Boundary terms in a cluster bound for the t–J model on the tetrahelix at n = 1/3

Spin-½ electrons move on an infinite one-dimensional lattice, and the operators c are projected so that no site is doubly occupied. The bonds are of three types:
  α (first neighbours): j–(j+1), with t = −1, J = 1
  β (second neighbours): j–(j+2), with t = −1, J = 1
  γ (third neighbours): j–(j+3), with t = −0.5, J = 0.25
Each site has six bonds.

  H = Σ_bonds [−t T_ij + J(S_i·S_j − (1/4) n_i n_j)],

with T_ij = Σ_σ (c†_iσ c_jσ + h.c.), n_i = n_i↑ + n_i↓ and S_i the spin at i. There are n = 1/3 electrons per site, and e is the ground-state energy per site.

Take 8 consecutive sites, numbered 1 to 8. Which equalities between the means of equivalent operators raise its lower bound on e most, starting from equal weights?

Bounds are rounded outwards (lower ones down, upper ones up). Gaps and percentages come from the printed numbers.

Averaging a ground state over the lattice's symmetries keeps its energy and gives equivalent terms equal means. So if a cluster operator h has the same total coefficient, for each type of term, as one cell of H − μ Σ n_i, then e − (1/3)μ = ⟨h⟩, which is at least the lowest level λ of h over all sectors of particle number and Sᶻ. Each bound has its own best μ, and a cluster's means refer to a mixture of the lowest states of h with the right density. The cluster has the bonds α 12 23 34 45 56 67 78, β 13 24 35 46 57 68, γ 14 25 36 47 58. Equal weights give
  h = (1/7)(T_12 + T_23 + T_34 + T_45 + T_56 + T_67 + T_78) + (1/6)(T_13 + T_24 + T_35 + T_46 + T_57 + T_68) + 0.1(T_14 + T_25 + T_36 + T_47 + T_58) + (1/7)(S_1·S_2 + S_2·S_3 + S_3·S_4 + S_4·S_5 + S_5·S_6 + S_6·S_7 + S_7·S_8) − (1/28)(n_1 n_2 + n_2 n_3 + n_3 n_4 + n_4 n_5 + n_5 n_6 + n_6 n_7 + n_7 n_8) + (1/6)(S_1·S_3 + S_2·S_4 + S_3·S_5 + S_4·S_6 + S_5·S_7 + S_6·S_8) − (1/24)(n_1 n_3 + n_2 n_4 + n_3 n_5 + n_4 n_6 + n_5 n_7 + n_6 n_8) + 0.05(S_1·S_4 + S_2·S_5 + S_3·S_6 + S_4·S_7 + S_5·S_8) − 0.0125(n_1 n_4 + n_2 n_5 + n_3 n_6 + n_4 n_7 + n_5 n_8) − μ[0.125(n_1 + n_2 + n_3 + n_4 + n_5 + n_6 + n_7 + n_8)],
and e ≥ −0.7878 at μ ≈ −1.71. The largest sector has 560 states. Some of the means that should agree are (uncertified)
  T_12 −0.044, T_23 0.004, T_34 0.065, T_45 −0.188;
  S_1·S_2 −0.032, S_2·S_3 −0.067, S_3·S_4 −0.132, S_4·S_5 −0.072;
  n_1 n_2 0.055, n_2 n_3 0.120, n_3 n_4 0.237, n_4 n_5 0.227;
  T_13 −0.491, T_24 −0.538, T_35 −0.629;
  S_1·S_3 −0.014, S_2·S_4 −0.020, S_3·S_5 −0.057;
  n_1 n_3 0.026, n_2 n_4 0.048, n_3 n_5 0.115;
  T_14 −0.074, T_25 −0.051, T_36 −0.160;
  S_1·S_4 −0.047, S_2·S_5 −0.008, S_3·S_6 −0.023;
  n_1 n_4 0.100, n_2 n_5 0.115, n_3 n_6 0.173;
  n_1 0.186, n_2 0.228, n_3 0.426, n_4 0.492.

Upper bounds come from trial states. Uncorrelated sites, filled at random, have energy −0.0625. A Fermi sea with one fixed spin direction on each site (hardly any net spin) gives e ≤ −0.6207. Matrix-product states of bond dimension 16, 40 and 100 give e ≤ −0.6746, −0.6817 and −0.6835. A gap is the distance from a lower bound to −0.6835, relative to the energy −0.0625 + 0.6835 = 0.6210 gained over the uncorrelated sites.

If operators F and G are equivalent in the lattice, a multiple of F − G may be added to h, and the best one forces ⟨F⟩ = ⟨G⟩. Below, operators are averaged over the permutations generated by (1 8)(2 7)(3 6)(4 5). We write S_ij = ½ c†_i σ c_j + h.c. (σ being the Pauli matrices). For the five types of operator whose means disagree most, among simple ones on up to three orbitals, imposing just the most violated relation gives
  n_4 − n_1, with mean 0.306: e ≥ −0.7670;
  T_34 − T_45, with mean 0.253: e ≥ −0.7866;
  n_3 n_4 − n_1 n_2, with mean 0.182: e ≥ −0.7685;
  n_2 T_13 − n_4 T_35, with mean 0.165: e ≥ −0.7802;
  n_4 T_23 − n_3 T_45, with mean 0.149: e ≥ −0.7854.
Each step below makes such trials and keeps the best, reoptimizing all coefficients.
step | F | G | ⟨F⟩, ⟨G⟩ before | both after | lower bound | its rise as a share of the starting gap
1 | n_4 | n_1 | 0.492, 0.186 | 0.321 | −0.7670 | 20%
2 | n_2 T_57 | n_3 T_68 | −0.075, −0.258 | −0.158 | −0.7582 | 8.4%
3 | n_1 T_67 | n_2 T_78 | 0.072, −0.107 | −0.003 | −0.7563 | 1.8%
4 | S_1·S_24 | S_4·S_57 | 0.154, 0.050 | 0.094 | −0.7534 | 2.8%
5 | T_34 | T_12 | 0.076, −0.074 | −0.047 | −0.7488 | 4.4%
6 | n_2 T_45 | n_3 T_56 | 0.033, −0.029 | 0.0004 | −0.7458 | 2.9%
7 | S_1·S_23 | S_3·S_12 | 0.040, −0.024 | 0.007 | −0.7440 | 1.7%
8 | S_2·S_13 | S_4·S_35 | 0.163, 0.119 | 0.133 | −0.7423 | 1.6%
9 | n_2 T_17 | n_3 T_28 | −0.024, −0.066 | −0.063 | −0.7411 | 1.2%
10 | S_2·S_38 | S_1·S_27 | 0.015, −0.029 | −0.002 | −0.7392 | 1.8%
11 | n_2 T_35 | n_3 T_46 | −0.161, −0.207 | −0.181 | −0.7378 | 1.3%
12 | n_1 T_45 | n_4 T_78 | 0.040, −0.004 | 0.014 | −0.7365 | 1.2%
13 | S_2·S_16 | S_3·S_27 | 0.002, −0.023 | −0.011 | −0.7358 | 0.7%
14 | T_34 | T_23 | 0.022, −0.023 | −0.001 | −0.7351 | 0.7%
15 | n_4 T_23 | n_3 T_12 | 0.014, −0.008 | −0.003 | −0.7339 | 1.2%

At step 2 the largest mismatch, 0.405 between T_23 and T_12, would have gained 0.0038, against 0.0088 for the one kept. Steps 2, 3, 4, 6, 7, 8, 9, 10, 11, 12, 13 and 15 bring in operators that h did not contain. Rounded to three decimals, the final certificate, at μ = −1.745, adds to h
  0.256(n_4 − n_1) + 0.03(n_2 T_57 − n_3 T_68) + 0.006(n_1 T_67 − n_2 T_78) + 0.071(S_1·S_24 − S_4·S_57) + 0.067(T_34 − T_12) + 0.118(n_2 T_45 − n_3 T_56) + 0.074(S_1·S_23 − S_3·S_12) + 0.098(S_2·S_13 − S_4·S_35) + 0.101(n_2 T_17 − n_3 T_28) + 0.133(S_2·S_38 − S_1·S_27) + 0.089(n_2 T_35 − n_3 T_46) + 0.089(n_1 T_45 − n_4 T_78) + 0.131(S_2·S_16 − S_3·S_27) + 0.061(T_34 − T_23) + 0.112(n_4 T_23 − n_3 T_12).
With 0, 1, 2, … electrons the lowest levels are about 0.00, −0.08, −0.152, −0.152, −0.152, −0.121, −0.05, 0.12, 0.62. The proved minimum gives e ≥ −0.1525 − 1.745 × 1/3 ≥ −0.7342. A separate certificate, not shown, has less rounded coefficients, and its own minimum over all particle numbers gives −0.7339.

Optimizing the weights of H's terms imposes 24 relations and gives −0.7359. Whole families add to that:
family | more relations | lower bound | share of that gap closed
+ S_k·S_ij | 51 | −0.7295 | 12%
+ n_k T_ij | 51 | −0.7308 | 10%
+ n_k S_i·S_j | 51 | −0.7322 | 7.1%
+ n_k n_i n_j | 16 | −0.7344 | 2.9%
+ S_i·S_j | 2 | −0.7356 | 0.6%
+ T_ij | 2 | −0.7356 | 0.6%
+ n_i n_j | 2 | −0.7357 | 0.4%
+ the families on up to two orbitals together | 6 | −0.7354 | 1.0%
The single families' largest mismatches at the optimized weights are S_3·S_14 0.033 against S_2·S_14 −0.011; n_2 T_14 −0.011 against n_3 T_14 −0.062; n_2 S_6·S_7 −0.011 against n_3 S_7·S_8 −0.017; n_1 n_2 n_4 0.016 against n_1 n_3 n_4 0.011; S_1·S_6 −0.011 against S_2·S_7 −0.023; T_16 0.155 against T_27 0.140; n_2 n_7 0.115 against n_1 n_6 0.107.

Result: −0.7295 ≤ e ≤ −0.6835, a gap of 7.4%. The lower bound comes from adding the family S_k·S_ij, by a separate certificate that is not shown. The best mean-field energy found, −0.6207, is too high by 0.0628 to 0.1088.